12 to 65 fermions held together by springs and Coulomb repulsion

N identical fermions move in the three-dimensional continuum at zero total momentum, with H = Σpᵢ²/2m + Σv(rᵢⱼ) over all pairs and v(r) = r² + 3/r. Units are ħ = m = 1. They have four spin states. Bound the bottom E of the spectrum when these hold 4 + 3 + 3 + 2, 7 + 6 + 5 + 3 or 20 + 18 + 14 + 13 particles.

Bounds are rounded outwards (lower ones down, upper ones up). Gaps come from the printed numbers.

Pairs. At zero total momentum H is the sum over pairs of ap² + v with a = 2/N (Hall–Post), so an even pair is above that operator's lowest even level, and an odd pair above its lowest odd one. Even pairs outnumber odd ones by at most Σ(column − row) over the Young diagram whose columns are the spin populations.
Stars. H is also half the sum, over each choice of a central particle, of the others moving independently around it in ap² + v with a = 1/(N − 1) (Lévy-Leblond). They must fill its levels by Pauli's rule. Let Fₙ be the sum of the lowest n states; labels such as 1p count the levels within a partial wave. A spin state with n particles then contributes [(N − n)Fₙ + nFₙ₋₁]/2.
Upper bounds come from determinants of oscillator orbitals, the lowest being exp(−r²/2s), filled in the order x, y, z, xx, xy, xz, yy, …. With Q quanta, their internal kinetic energy is (Q + (3/2)(N − 1))/2s, and their potential energy is a sum of Talmi integrals Iₖ, the means of v in the densities r²ᵏ exp(−r²/2s). As v is convex in r², any tangent α + λr² lies below it, and that solvable problem bounds E from the same side (envelope theory).

N = 4 + 3 + 3 + 2. At a = 1/6 the even and odd levels are at least 4.665 and 4.922. The diagram gives 2, so at least 32 of the 66 pairs are odd, and E ≥ 34 × 4.665 + 32 × 4.922 ≥ 316.1. At a = 1/11 the lowest states are at or above 4.467 (1s) and 4.610 (1p ×3), so E ≥ 4 F₄ + 11 F₃ + 8 F₂ + F₁ = 4 × 18.297 + 11 × 13.687 + 8 × 9.077 + 1 × 4.467 ≥ 300.8. The determinant has Q = 8 and ⟨H⟩ = 12.25/s + (113/4)I₀ + (55/2)I₁ + (41/4)I₂. At s = 0.424, I₀, I₁, … ≈ 4.948, 4.571, 4.929, so ⟨H⟩ ≈ 28.9 + 316.0 and E ≤ 344.9. The tangent at r = 1.29 has α ≈ 3.4884 and λ ≈ 0.30125, so E ≥ 66α + 24.5√(24λ) ≥ 296.1.

N = 7 + 6 + 5 + 3. At a = 2/21 the even and odd levels are at least 4.480 and 4.629. The diagram gives −24, so at least 117 of the 210 pairs are odd, and E ≥ 93 × 4.480 + 117 × 4.629 ≥ 958.2. At a = 1/20 the lowest states are at or above 4.326 (1s), 4.404 (1p ×3) and 4.552 (1d ×5), so E ≥ 7 F₇ + 11 F₆ + 11 F₅ + 2.5 F₄ + 9 F₃ + 1.5 F₂ = 7 × 31.194 + 11 × 26.642 + 11 × 22.090 + 2.5 × 17.538 + 9 × 13.134 + 1.5 × 8.730 ≥ 929.5. The determinant has Q = 23 and ⟨H⟩ = 26.5/s + (4151/64)I₀ + (1481/16)I₁ + (553/32)I₂ + (429/16)I₃ + (543/64)I₄. At s = 0.346, I₀, I₁, … ≈ 5.1073, 4.4429, 4.5923, 4.9743, 5.4596, so ⟨H⟩ ≈ 76.6 + 1001.6 and E ≤ 1078.2. The tangent at r = 1.26 has α ≈ 3.5714 and λ ≈ 0.25014, so E ≥ 210α + 53√(42λ) ≥ 921.7.

N = 20 + 18 + 14 + 13. At a = 2/65 the even and odd levels are at least 4.239 and 4.287. The diagram gives −427, so on average at least 1253.5 of the 2080 pairs are odd, and E ≥ 826.5 × 4.239 + 1253.5 × 4.287 ≥ 8877. At a = 1/64 the lowest states are at or above 4.149 (1s), 4.174 (1p ×3), 4.222 (1d ×5), 4.291 (1f ×7) and 4.380 (1g ×9), so E ≥ 22.5 F₂₀ + 10 F₁₉ + 23.5 F₁₈ + 9 F₁₇ + 25.5 F₁₄ + 33 F₁₃ + 6.5 F₁₂ = 22.5 × 85.338 + 10 × 80.958 + 23.5 × 76.578 + 9 × 72.198 + 25.5 × 59.236 + 33 × 54.945 + 6.5 × 50.654 ≥ 8832. The determinant has Q = 135 and ⟨H⟩ = 115.5/s + ⟨V⟩. At s = 0.24, ⟨H⟩ ≈ 481.3 + 9847.4 and E ≤ 10329. The tangent at r = 1.22 has α ≈ 3.6885 and λ ≈ 0.17394, so E ≥ 2080α + 231√(130λ) ≥ 8770.

Summary. The first bound puts every pair in the even level. The gap is between the best lower bound and the upper one, relative to the trial state's kinetic energy.
N | no Pauli rule | parity | stars | envelope | upper bound | gap
4 + 3 + 3 + 2 | 307.8 | 316.1 | 300.8 | 296.1 | 344.9 | 100% (parity)
7 + 6 + 5 + 3 | 940.8 | 958.2 | 929.5 | 921.7 | 1078.2 | 157% (parity)
20 + 18 + 14 + 13 | 8817 | 8877 | 8832 | 8770 | 10329 | 302% (parity)